A sum of squares for the transverse-field Ising model on a graph of six sites and seven bonds

Each site has a spin ½ with Pauli matrices X, Y, Z, and a string is a product of these. Enclose the lowest eigenvalue E₀ of
  (a) H = −Z₁Z₂ − Z₁Z₃ − Z₂Z₃ − Z₂Z₄ − Z₃Z₄ − Z₄Z₅ − Z₄Z₆ − 5X₁ − 5X₂ − 5X₃ − 5X₄ − 5X₅ − 5X₆
  (b) H = Z₁Z₂ + Z₁Z₃ + Z₂Z₃ + Z₂Z₄ + Z₃Z₄ + Z₄Z₅ + Z₄Z₆ − X₁ − X₂ − X₃ − X₄ − X₅ − X₆

Bounds are rounded outwards (lower ones down, upper ones up). Unless stated otherwise, percentages come from the rounded numbers as printed.

(a) Giving each term its own lowest eigenvalue, E₀ ≥ −37. The aim is to write the energy as a constant plus squares A†A, whose means cannot be negative. H is unchanged by the site permutations (2 3) and (5 6). Average the ground state over the group that these generate, and write ≃ between operators that then have equal means. Then H ≃ −2Z₁Z₂ − Z₂Z₃ − 2Z₂Z₄ − 2Z₄Z₅ − 5X₁ − 10X₂ − 5X₄ − 10X₅. In A†A, two strings with real coefficients leave a cross term only if they commute, and a relative factor i reverses that. Take
  A₁ = 5 − 5X₁ − iY₁Z₂ − iY₁Z₃
    A₁†A₁ = 52 − 50X₁ − 10Z₁Z₂ − 10Z₁Z₃ + 2Z₂Z₃ ≃ 52 − 50X₁ − 20Z₁Z₂ + 2Z₂Z₃
  A₂ = 1 − 6Z₂Z₄ + Z₃Z₄ + 6iY₂Z₄
    A₂†A₂ = 74 − 12Z₂Z₄ + 2Z₃Z₄ − 12Z₂Z₃ − 72X₂ ≃ 74 − 10Z₂Z₄ − 12Z₂Z₃ − 72X₂
  A₃ = 5 − Z₄Z₅ − 5X₅
    A₃² = 51 − 10Z₄Z₅ − 50X₅
  A₄ = Z₃ − 5Z₄ + 5iY₄
    A₄†A₄ = 51 − 10Z₃Z₄ − 50X₄ ≃ 51 − 10Z₂Z₄ − 50X₄
Let W = A₁†A₁ + A₂†A₂ + 2A₃² + A₄†A₄, and compare it with the energy term by term:
operator | coefficient in W | in 10H
Z₁Z₂ | −20 | −20
Z₂Z₃ | 2 − 12 = −10 | −10
Z₂Z₄ | −10 − 10 = −20 | −20
Z₄Z₅ | 2·(−10) = −20 | −20
X₁ | −50 | −50
X₂ | −72 | −100
X₄ | −50 | −50
X₅ | 2·(−50) = −100 | −100
1 | 52 + 74 + 2·51 + 51 = 279 | 0
So 10H ≃ W − 279 − 28X₂. As ⟨W⟩ ≥ 0 and no string's mean exceeds 1 in size, E₀ ≥ (−279 − 28)/10 = −307/10 = −30.7.

For an upper bound, take these blocks side by side (unnormalized, with Z = 1 on ↑):
  |↑⟩ + |↓⟩ on site 1, with ⟨X₁⟩ = 1, ⟨Z₁⟩ = 0
  5|↑↑↑⟩ + 4|↑↑↓⟩ + 4|↑↓↑⟩ + 4|↑↓↓⟩ + 4|↓↑↑⟩ + 4|↓↑↓⟩ + 4|↓↓↑⟩ + 5|↓↓↓⟩ on sites 2, 3 and 4, with ⟨X₂⟩ = ⟨X₃⟩ = ⟨X₄⟩ = 72/73, ⟨Z₂⟩ = ⟨Z₃⟩ = ⟨Z₄⟩ = 0, ⟨Z₂Z₃⟩ = ⟨Z₂Z₄⟩ = ⟨Z₃Z₄⟩ = 9/73
  |↑⟩ + |↓⟩ on site 5, with ⟨X₅⟩ = 1, ⟨Z₅⟩ = 0
  |↑⟩ + |↓⟩ on site 6, with ⟨X₆⟩ = 1, ⟨Z₆⟩ = 0
A term's mean is the product of its parts' means in the blocks. This gives ⟨H⟩ = −9/73 − 9/73 − 9/73 − 5 − 5·(72/73) − 5·(72/73) − 5·(72/73) − 5 − 5 = −2202/73 ≤ −30.1643.

Hence −30.7 ≤ E₀ ≤ −30.1643, a gap of 1.8% of the trial energy's depth below the spectrum's mean (at 0). Numerically (uncertified) E₀ ≈ −30.3851, so the lower bound has 59% of the slack. Of the unrounded lower bound's slack in the ground state, in shares rounded to add up, the squares in turn hold 17%, 20%, 16%, 30%, and the leftover terms 17%.

(b) Term by term, E₀ ≥ −13. Average as before. Then H ≃ 2Z₁Z₂ + Z₂Z₃ + 2Z₂Z₄ + 2Z₄Z₅ − X₁ − 2X₂ − X₄ − 2X₅. Take
  A₁ = 7 + Z₂Z₃ + 3Z₂Z₄ + 3Z₃Z₄ − 6X₄ + 2iZ₂Y₄ + 3iZ₄Y₅ + iZ₄Y₆
    A₁†A₁ = 118 + 32Z₂Z₃ + 72Z₂Z₄ + 48Z₃Z₄ − 72X₄ − 36Y₄Y₅ − 12Y₄Y₆ + 6Y₅Y₆ ≃ 118 + 32Z₂Z₃ + 120Z₂Z₄ − 72X₄ − 48Y₄Y₅ + 6Y₅Y₆
  A₂ = 8 + 2Z₂Z₃ + Z₃Z₄ − 10X₂ + 3iY₁Z₂ + 5iY₂Z₄
    A₂†A₂ = 203 + 32Z₂Z₃ + 16Z₃Z₄ − 160X₂ + 104Z₂Z₄ − 60Y₁Y₂ ≃ 203 + 32Z₂Z₃ + 120Z₂Z₄ − 160X₂ − 60Y₁Y₂
  A₃ = 4Z₄ + 5Z₅ − iY₄ − 4iY₅
    A₃†A₃ = 58 + 40Z₄Z₅ − 8X₄ − 40X₅ + 8Y₄Y₅
  A₄ = 10Z₁ + 4Z₂ + 8Z₃ − 6iY₁ − 5iY₃
    A₄†A₄ = 241 + 80Z₁Z₂ + 160Z₁Z₃ − 120X₁ + 64Z₂Z₃ − 80X₃ + 60Y₁Y₃ ≃ 241 + 240Z₁Z₂ − 120X₁ + 64Z₂Z₃ − 80X₂ + 60Y₁Y₂
Let W = A₁†A₁ + A₂†A₂ + 6A₃†A₃ + A₄†A₄:
operator | in W | in 120H
Z₁Z₂ | 240 | 240
Z₂Z₃ | 32 + 32 + 64 = 128 | 120
Z₂Z₄ | 120 + 120 = 240 | 240
Z₄Z₅ | 6·40 = 240 | 240
X₁ | −120 | −120
X₂ | −160 − 80 = −240 | −240
X₄ | −72 + 6·(−8) = −120 | −120
X₅ | 6·(−40) = −240 | −240
Y₄Y₅ | −48 + 6·8 = 0 | 0
Y₅Y₆ | 6 | 0
Y₁Y₂ | −60 + 60 = 0 | 0
1 | 118 + 203 + 6·58 + 241 = 910 | 0
So 120H ≃ W − 910 − 8Z₂Z₃ − 6Y₅Y₆. Thus E₀ ≥ (−910 − 8 − 6)/120 = −77/10 = −7.7.

For an upper bound, take these blocks side by side:
  |↑↑↑⟩ + 3|↑↑↓⟩ + 3|↑↓↑⟩ + 6|↑↓↓⟩ + |↓↑↑⟩ + 2|↓↑↓⟩ + 2|↓↓↑⟩ + 2|↓↓↓⟩ on sites 1, 2 and 3, with ⟨X₁⟩ = 25/34, ⟨X₂⟩ = ⟨X₃⟩ = 27/34, ⟨Z₂⟩ = ⟨Z₃⟩ = −19/34, ⟨Z₁Z₂⟩ = ⟨Z₁Z₃⟩ = −8/17, ⟨Z₂Z₃⟩ = 4/17
  |↑↑↑⟩ + 3|↑↑↓⟩ + 3|↑↓↑⟩ + 7|↑↓↓⟩ + |↓↑↑⟩ + |↓↑↓⟩ + |↓↓↑⟩ + |↓↓↓⟩ on sites 4, 5 and 6, with ⟨X₄⟩ = 7/18, ⟨Z₄⟩ = 8/9, ⟨X₅⟩ = ⟨X₆⟩ = 13/18, ⟨Z₄Z₅⟩ = ⟨Z₄Z₆⟩ = −2/3
This gives ⟨H⟩ = −8/17 − 8/17 + 4/17 + (−19/34)·(8/9) + (−19/34)·(8/9) − 2/3 − 2/3 − 25/34 − 27/34 − 27/34 − 7/18 − 13/18 − 13/18 = −1100/153 ≤ −7.1895.

Hence −7.7 ≤ E₀ ≤ −7.1895, a gap of 7.1% of the trial energy's depth below the spectrum's mean (at 0). Numerically E₀ ≈ −7.4271, so the lower bound has 53% of the slack. The squares hold 30%, 9%, 9%, 12%, and the leftover terms 40%.